Bose–Hubbard model on the kagome lattice at fixed chemical potential: moment bootstrap

Each site of the infinite kagome lattice (corner-sharing triangles) holds any number of bosons, n = b†b. A site has 4 neighbours.
H = −Σ_⟨ij⟩ (b_i†b_j + h.c.) + 3 Σ n_i(n_i − 1) − (7/2) Σ n_i.
Bound e, the lowest energy per site over all particle numbers.

Bounds and proved ranges are rounded outwards (lower ends down, upper ends up). Gaps come from the rounded bounds.

For a first lower bound, dropping (b_i − b_j)†(b_i − b_j) ≥ 0 from every bond leaves 3n(n − 1) − (15/2)n on each site. For n = 0, 1, 2, … this convex function starts 0, −15/2, −9, −9/2, 6, so e ≥ −9.

Trial states give the upper bounds −6.313 from a mean-field product with ⟨n⟩ = 1.55 and |⟨b⟩| = 1.15; −6.374 from a product of clusters of 3 sites.

The bootstrap works with the moments of a large periodic lattice's ground state, which stays a ground state when averaged over the space group, complex conjugation and the global phase. Let 1 be a neighbour of site 0, and average over the choices. Then
e = −(7/2)⟨n⟩ + 3⟨b†²b²⟩ − 4⟨b₀†b₁⟩.
Minimizing this under constraints that the ground state obeys gives a lower bound. For any operators O, the matrix ⟨O†O′⟩ is positive (positivity), and ⟨[H, O]⟩ = 0 (stationarity). As no O can lower the energy, the matrix G(O, O′) = ½⟨O†[H, O′] + O′†[H, O]⟩ is positive too (stability). For example,
G(b, b) = (7/2)⟨n⟩ − 6⟨b†²b²⟩ + 4⟨b₀†b₁⟩
G(b†, b†) = −7/2 + (17/2)⟨n⟩ + 6⟨b†²b²⟩ − 4⟨b₀†b₁⟩
G(n, n) = 4⟨b₀†b₁⟩
G(b², b²) = ⟨b†²b²⟩ − 12⟨b†³b³⟩ + 8⟨b₀†²b₀b₁⟩
G(b†b², b†b²) = −(5/2)⟨b†²b²⟩ − (29/2)⟨b†³b³⟩ − 6⟨b†⁴b⁴⟩ + 8⟨b₀†²b₀b₁⟩ + 4⟨b₀†³b₀²b₁⟩
G(b†², b†²) = −2 + 68⟨n⟩ + 71⟨b†²b²⟩ + 12⟨b†³b³⟩ − 16⟨b₀†b₁⟩ − 8⟨b₀†²b₀b₁⟩
G(b, b†b²) = −(5/2)⟨b†²b²⟩ − 6⟨b†³b³⟩ + 4⟨b₀†²b₀b₁⟩

The first rung is positivity for the operators 1, b₀², b₀³, and b, b† and n on site 0 and its 4 neighbours. Later rungs add stationarity and stability, which grow with the moments in use, and these groups of operators with their adjoints (not counting any that the first rung has):
hops (8 operators): b_i†b_j, n_j on bonds at site 0
far (44 operators): b within three steps
two-step (28 operators): b_i†b_k for two-step paths that contain site 0, other than the hops
cubics (42 operators): b_i, n_i b_i, n_i b_j, b_i†b_j² on the hops' bonds
pairs (17 operators): b_i², b_i b_j there
quartics (25 operators): b_i†²b_i², b_i†²b_i b_j, n_i n_j there
integers: ⟨O†(n₀ − m)(n₀ − m − 1)O′⟩ is positive, for m = 0…3 and O of degree 2 or less
Each dual certificate is checked in interval arithmetic. Its residual is controlled by a priori bounds ⟨b†ᵏbᵏ⟩ ≤ 2.3, 2.9, 2.8, 3.2, … for k = 1, 2, …, which follow from G(bᵏ, bᵏ) ≥ 0.

Each row keeps the earlier constraints. Where there was a choice, the first column shows the gap that each candidate would leave, and the best was taken. Gaps to −6.374 are relative to the size of the best trial state's hopping energy, which is 5.34.
gap if added | added | moments | largest matrix | e ≥ | gap | seconds (other candidates excluded)
– | first rung | 9 | 6 | −9.188 | 53% | 0.02
– | stationarity and stability | 15 | 6 | −9.188 | 53% | 0.02
hops 11%, far 53%, two-step 17%, cubics 14%, pairs 53%, quartics 39%, integers 49% | hops | 58 | 14 | −6.981 | 11% | 0.05
far 11%, two-step 8.7%, cubics 7.9%, pairs 8.6%, quartics 6.9%, integers 11% | quartics | 154 | 39 | −6.744 | 6.9% | 0.1
far 6.9%, two-step 4.9%, cubics 6.4%, pairs 6.9%, integers 6.8% | two-step | 368 | 67 | −6.638 | 4.9% | 0.4
far 4.9%, cubics 4.4%, pairs 4.9%, integers 4.9% | cubics | 509 | 67 | −6.608 | 4.4% | 0.8
far 3.5%, pairs 4.4%, integers 4.3% | far | 848 | 67 | −6.561 | 3.5% | 3
pairs 3.5%, integers 3.5% | integers | 861 | 67 | −6.560 | 3.5% | 4
– | pairs | 861 | 67 | −6.560 | 3.5% | 3
The last rung has 104 stationarity equations. Its gap is 6.3% without stability, 5.2%* without quartics, 4.8% without cubics, 4.4% without hops, 4.3% without far, 4.3% without two-step, 3.6% without stationarity and still 3.5% without integers or without pairs. An asterisk means that the solver stalled short of the optimum, and the entry is the best that was certified with those constraints or some of them.

Some optimal moments of the first and last rungs follow. They are uncertified, and quantities at an optimum use their unrounded values. Extremizing a moment on the last rung, with the energy held below the best trial state's, proves a range for it. A dash marks a first-rung moment that isn't in e.
moment | first rung | last rung | proved range
⟨n⟩ | 1.75 | 1.56 | 1.45 to 1.66
⟨b†²b²⟩ | 1.31 | 1.45 | 1.19 to 1.67
⟨b₀†b₁⟩ | 1.75 | 1.36 | 1.21 to 1.43
⟨n₀n₁⟩ | – | 2.35 | 2.02 to 2.64
⟨b†³b³⟩ | – | 0.69 | 0.47 to 0.85
At the last optimum, G(b, b†b²)² ≤ G(b, b) G(b†b², b†b²) reads 1.16² ≤ 2.22 × 2.70. The density is strictly between 1 and 2, which excludes a Mott insulator of integer filling. In all, −6.560 ≤ e ≤ −6.374. Fitted to the last rung's moments, the operator A ≈ b₀ + 0.68n₀b₀ − 0.4 Σ_j b_j + 0.046n₀ Σ_j b_j − 0.099 Σ_j n_j b_j has ⟨A†A⟩ = 0.0044 before rounding, against 1.6 for its first term alone, so its square is a nearly tight constraint.

With stationarity, stability, hops, quartics and two-step added, at other chemical potentials:
coefficient of Σ n | e ≥ | trial state's e | ⟨n⟩
−1/2 | −2.73 | −2.51 | 0.75 to 1.17
−2 | −4.48 | −4.24 | 1.03 to 1.44
−5 | −9.20 | −8.89 | 1.57 to 1.97
−13/2 | −12.14 | −11.81 | 1.84 to 2.23